Lehmann's bounds on two ¹A₁ levels of two electrons on charges 1/2, 1 and 1/2 (isosceles triangle with apex angle 120°, R = 4 bohr)

Two electrons move in the continuum around fixed point charges: X(1) and X(3) are each a distance R from X(2), at an angle of 120°, where R = 4. In atomic units Ĥ = h₁ + h₂ + 1/r₁₂, with h = −∇²/2 − (1/2)/r_X(1) − 1/r_X(2) − (1/2)/r_X(3). Energies omit the Coulomb energy among the centres, 2·(1/2)/4 + (1/4)/6.928 ≈ 0.286. The point group is C2v, with X(1) at (0, 3.46, −1.00), X(2) at (0, 0, 1.00) and X(3) at (0, −3.46, −1.00). In the sector ¹A₁ (totally symmetric), the levels are E₀ ≤ E₁ ≤ …, with each multiplet counted once. Enclose the lowest few together.

Energy bounds are rounded outwards (lower ones and ρ down, upper ones up), and certified gaps are rounded up. The height above E₀ and its percentage come from the printed bounds.

The states of h below −0.093 are counted by the eigenvalues above 1 of its Birman–Schwinger kernel. Expanding that in 1518 Sturmians, with a bound on the rest, shows that eigenvalue number 31 is at most 0.973, so there are only 30: 13×a₁ + 7×b₂ + 7×b₁ + 3×a₂. Gaussian orbitals |i⟩ approximate those, and 2×b₂ + 5×a₁ + a₂ + 2×b₁ more allow for correlation. Bounds on their residuals prove h ≥ Σ eᵢ|i⟩⟨i| − 0.093(1 − P), where P projects on all 40. These are the main ones used below, with their radius about the centre of charge, their mean inverse distance from each kind of centre (which shows where they sit) and their e:

orbital | √⟨r²⟩ | ⟨1/r_X(1)⟩ | ⟨1/r_X(2)⟩ | e
1a₁ | 1.96 | 0.26 | 0.99 | −0.7534
2a₁ | 4.00 | 0.35 | 0.35 | −0.4073
3a₁ | 4.9 | 0.21 | 0.30 | −0.2995
4a₁ | 5.7 | 0.22 | 0.21 | −0.2362
5a₁ | 6.9 | 0.17 | 0.20 | −0.1960
6a₁ | 7.8 | 0.15 | 0.18 | −0.1850
7a₁ | 9.8 | 0.12 | 0.16 | −0.1571

Without repulsion a configuration has its bare energy, the sum of its e. A state with an electron outside P is only known to lie above −0.7534 − 0.093 = −0.8464, a ceiling on every bound from these orbitals. Bazley's projection restores part of the repulsion: by Cauchy–Schwarz, 1/r₁₂ is at least the operator that is (Q r₁₂ Q)⁻¹ on a set Q of configurations and 0 elsewhere, so that replacement lowers every level.

Alone in Q, a configuration is lifted by 1/⟨r₁₂⟩, which is less than its true ⟨1/r₁₂⟩, while the others stay at their bare energies. The lowest few are:

sector | configuration | bare | ⟨r₁₂⟩ | bare + 1/⟨r₁₂⟩ | ⟨1/r₁₂⟩
¹A₁ | (1a₁)² | −0.7534 − 0.7534 = −1.5068 | 2.219 | −1.06 | 0.617
¹A₁ | 1a₁ 2a₁ | −0.7534 − 0.4073 = −1.1607 | 4.180 | −0.92 | 0.334
¹A₁ | 1a₁ 3a₁ | −0.7534 − 0.2995 = −1.0529 | 4.491 | −0.83 | 0.301
¹A₁ | 1a₁ 4a₁ | −0.7534 − 0.2362 = −0.9896 | 5.740 | −0.82 | 0.212
¹A₁ | 1a₁ 5a₁ | −0.7534 − 0.1960 = −0.9494 | 6.915 | −0.80 | 0.196
¹A₁ | 1a₁ 6a₁ | −0.7534 − 0.1850 = −0.9384 | 7.532 | −0.81 | 0.171
¹A₁ | 1a₁ 7a₁ | −0.7534 − 0.1571 = −0.9105 | 8.937 | −0.80 | 0.157

That projection supplies a ρ ≤ Eₙ. Take the lowest n Ritz functions ψ of K correlated Gaussians, with upper bounds λ and residuals r = (Ĥ − λ)ψ. If their matrix of (Ĥ − x)(Ĥ − ρ) has k negative eigenvalues, then at least k levels lie between x and ρ, so Eₙ₋ₖ > x. That is Lehmann's bound. Even with half its kinetic energy, h is certified to stay above −1.34. So with T the electrons' kinetic energy and any s > 0, Ĥ + c ≥ (T + s)/2 for c = 2.68 + s/2. Dividing the product by Ĥ + c gives a weighted bound, in which (ρ + c)μ takes the place of ‖r‖² when x is near λ, for a certified μ ≥ 2⟨r|(T + s)⁻¹|r⟩. For comparison, "one by one" estimates the gap from applying that to single functions from the top down, each taking as its ρ the better of the result for the level above and Bazley's bound on it.

¹A₁ has 18·19/2 (a₁⊗a₁) + 9·10/2 (b₂⊗b₂) + 9·10/2 (b₁⊗b₁) + 4·5/2 (a₂⊗a₂) = 271 configurations. With Q made from the lowest orbitals:

orbitals | size of Q | E₀ ≥ | E₁ ≥ | E₂ ≥
1 | 1 | −1.1607 | −1.0563 | −1.0529
2 | 2 | −1.1607 | −1.0554 | −1.0529
3 | 4 | −1.0660 | −1.0529 | −0.9896
4 | 5 | −1.0651 | −1.0529 | −0.9896
6 | 12 | −1.0636 | −0.9494 | −0.9384
9 | 20 | −1.0631 | −0.9384 | −0.9105
13 | 34 | −1.0622 | −0.9105 | −0.8887
30 | 153 | −1.0607 | −0.8877 | ceiling
35 | 203 | −1.0582 | −0.8862 | ceiling
40 | 271 | −1.0512 | −0.8814 | ceiling

Take n = 2, ρ = −0.847, s = 1 and c = 3.18. In brackets is each Ritz value's gap to its weighted lower bound, with both rounded outwards:

K | λ₀ | λ₁ | seconds
8 | −1.029 (1.252) | −0.857 (0.369) | 0.6
16 | −1.037 (0.473) | −0.868 (0.223) | 1.2
32 | −1.039 (0.017) | −0.8722 (0.1338) | 2.2
64 | −1.0397 (0.0022) | −0.8731 (0.0209) | 5.6
128 | −1.03979 (0.00031) | −0.8732 (0.0031) | 19
256 | −1.039805 (0.000037) | −0.87323 (0.00051) | 74

At K = 256, the certified gaps compare with the estimates from the matrix's diagonal alone:

level | ‖r‖²/(ρ − λ) | unweighted gap | μ(ρ + c)/(ρ − λ) | weighted gap | one by one
E₀ | 0.00558/0.192805 ≈ 0.029 | 0.12 | 3.02×10⁻⁶·2.333/0.192805 ≈ 3.7×10⁻⁵ | 0.000037 | 4.2×10⁻⁵
E₁ | 0.00740/0.02623 ≈ 0.28 | 0.20 | 5.58×10⁻⁶·2.333/0.02623 ≈ 0.00050 | 0.00051 | 0.00050

Unweighted, λ − ‖r‖²/(ρ − λ) is lower for the top function (about −1.15) than for the first (−1.07), and counting down from ρ gives the lowest bound to E₀.

level | leading configurations (uncertified) | best enclosure | height above E₀
E₀ | (1a₁)² 66%, 1a₁ 2a₁ 25% | [−1.039842, −1.039805] | —
E₁ | 1a₁ 2a₁ 43%, 1a₁ 5a₁ 23% | [−0.87374, −0.87323] | [0.166065, 0.166612] (±0.16%)